Two-mode Rabi model: which of two sectors lies lower

A doublet (σz = ±1, σ₊ = σ₋† = |↑⟩⟨↓|) couples to untruncated oscillators a and b. In units of a's quantum,
H = a†a + b†b + 0.1σz + 0.4(ab + a†b†)(σ₊ + σ₋).
E₁ is the lowest energy among the states that H connects to |0,0,↓⟩ (no quanta in a, none in b), and E₂ the same for |0,0,↑⟩. Enclose E₂ − E₁.

Bounds are rounded outwards (lower ones down, upper ones up), and pivots are rounded down. Gaps come from the printed numbers.

First sector. abσ₊ annihilates |0,0,↓⟩, and a†b†σ₊ and a†b†σ₋ alternately generate |0,0,↓⟩, |1,1,↑⟩, |2,2,↓⟩, |3,3,↑⟩, |4,4,↓⟩, …. In this chain d(n) = ⟨n|H|n⟩ and β(n) = ⟨n−1|H|n⟩², counting sites from 0.
|2j,2j,↓⟩: d(2j) = 2j + 2j − 0.1 = 4j − 0.1, β(2j) = 0.16(2j)².
|2j+1,2j+1,↑⟩: d(2j+1) = (2j+1) + (2j+1) + 0.1 = 4j + 2.1, β(2j+1) = 0.16(2j+1)².
Thus d = −0.1, 2.1, 3.9, 6.1, 7.9, 10.1, 11.9, 14.1, … and β = 0, 0.16, 0.64, 1.44, 2.56, 4, 5.76, 7.84, ….

Second sector. abσ₋ annihilates |0,0,↑⟩, and a†b†σ₋ and a†b†σ₊ alternately generate |0,0,↑⟩, |1,1,↓⟩, |2,2,↑⟩, |3,3,↓⟩, |4,4,↑⟩, ….
|2j,2j,↑⟩: d(2j) = 2j + 2j + 0.1 = 4j + 0.1, β(2j) = 0.16(2j)².
|2j+1,2j+1,↓⟩: d(2j+1) = (2j+1) + (2j+1) − 0.1 = 4j + 1.9, β(2j+1) = 0.16(2j+1)².
Thus d = 0.1, 1.9, 4.1, 5.9, 8.1, 9.9, 12.1, 13.9, … and β = 0, 0.16, 0.64, 1.44, 2.56, 4, 5.76, 7.84, ….

In the first sector, ψ = (20, −4, 1) has Σψ² = 417 and Σdψ² = −40 + 33.6 + 3.9 = −2.5, and the links subtract 2(80√0.16 + 4√0.64) ≥ 70.4, so ⟨H⟩ ≤ (−2.5 − 70.4)/417 ≤ −0.174. For any weight q > 0, a link can lower the energy by at most qψ(n)² + (β/q)ψ(n−1)², by a completed square. So H ≥ diag R, with R(n) = d(n) − q(n) − β(n+1)/q(n+1) and q(0) = 0. In the second sector, q(2j) = 1.6(2j) and q(2j+1) = 1.6(2j+1) give
R(2j) = 4j + 0.1 − 1.6(2j) − 0.1(2j+1) = 0.6j,
R(2j+1) = 4j + 1.9 − 1.6(2j+1) − 0.1(2j+2) = 0.6j + 0.1.
Beyond site 3, R(n) ≥ R(4) = 1.2 ≥ x = 0.006, so there the pivots of H − x, eliminated inwards by p(n) = d(n) − x − β(n+1)/p(n+1), are at least q(n). From q(4) = 6.4, rounding down:
p(3): 5.894 − 2.56/6.4 → 5.494
p(2): 4.094 − 1.44/5.494 → 3.831
p(1): 1.894 − 0.64/3.831 → 1.726
p(0): 0.094 − 0.16/1.726 → 0.001
All are positive, so E₂ ≥ 0.006 > −0.174 ≥ E₁.

Conversely, for E₂, ψ = (20, −5, 1) has Σψ² = 426 and Σdψ² = 40 + 47.5 + 4.1 = 91.6, and the links subtract 2(100√0.16 + 5√0.64) ≥ 88, so ⟨H⟩ ≤ (91.6 − 88)/426 ≤ 0.009. For E₁, q(2j) = 1.6(2j) and q(2j+1) = 1.6(2j+1) give
R(2j) = 4j − 0.1 − 1.6(2j) − 0.1(2j+1) = 0.6j − 0.2,
R(2j+1) = 4j + 2.1 − 1.6(2j+1) − 0.1(2j+2) = 0.6j + 0.3.
Beyond site 3, R(n) ≥ R(4) = 1 ≥ x = −0.177, and from q(4) = 6.4:
p(3): 6.277 − 2.56/6.4 → 5.877
p(2): 4.077 − 1.44/5.877 → 3.831
p(1): 2.277 − 0.64/3.831 → 2.109
p(0): 0.077 − 0.16/2.109 → 0.001
Hence 0.18 ≤ E₂ − E₁ ≤ 0.009 + 0.177 = 0.186.

With more digits, and the two gaps' sum relative to the splitting of about 0.183:
last site kept | E₁ | E₂ | both gaps/splitting | decided | time
1 | [−0.1771, −0.1704] | [0.0055, 0.0152] | 0.090 | yes | 6 ms
2 | [−0.17596, −0.17552] | [0.00719, 0.00783] | 0.0059 | yes | 6 ms
3 | [−0.175873, −0.175848] | [0.007280, 0.007321] | 3.6e-4 | yes | 7 ms
4 | [−0.1758685, −0.1758671] | [0.0072874, 0.0072896] | 2.0e-5 | yes | 5 ms
So 0.1831545 ≤ E₂ − E₁ ≤ 0.1831581 from the last row, against 0.2 without the coupling. The last row's upper states have ⟨a†a⟩ ≈ 0.0379, ⟨b†b⟩ ≈ 0.0379 and ⟨σz⟩ ≈ −0.931, against ⟨a†a⟩ ≈ 0.0556, ⟨b†b⟩ ≈ 0.0556 and ⟨σz⟩ ≈ 0.898 (uncertified).

With the couplings scaled by λ:
λ | E₂ − E₁
0.25 | [0.198, 0.199]
0.5 | [0.195, 0.196]
0.75 | [0.190, 0.191]
1 | [0.183, 0.184]
1.25 | [0.172, 0.173]
1.5 | [0.159, 0.160]
2 | [0.119, 0.120]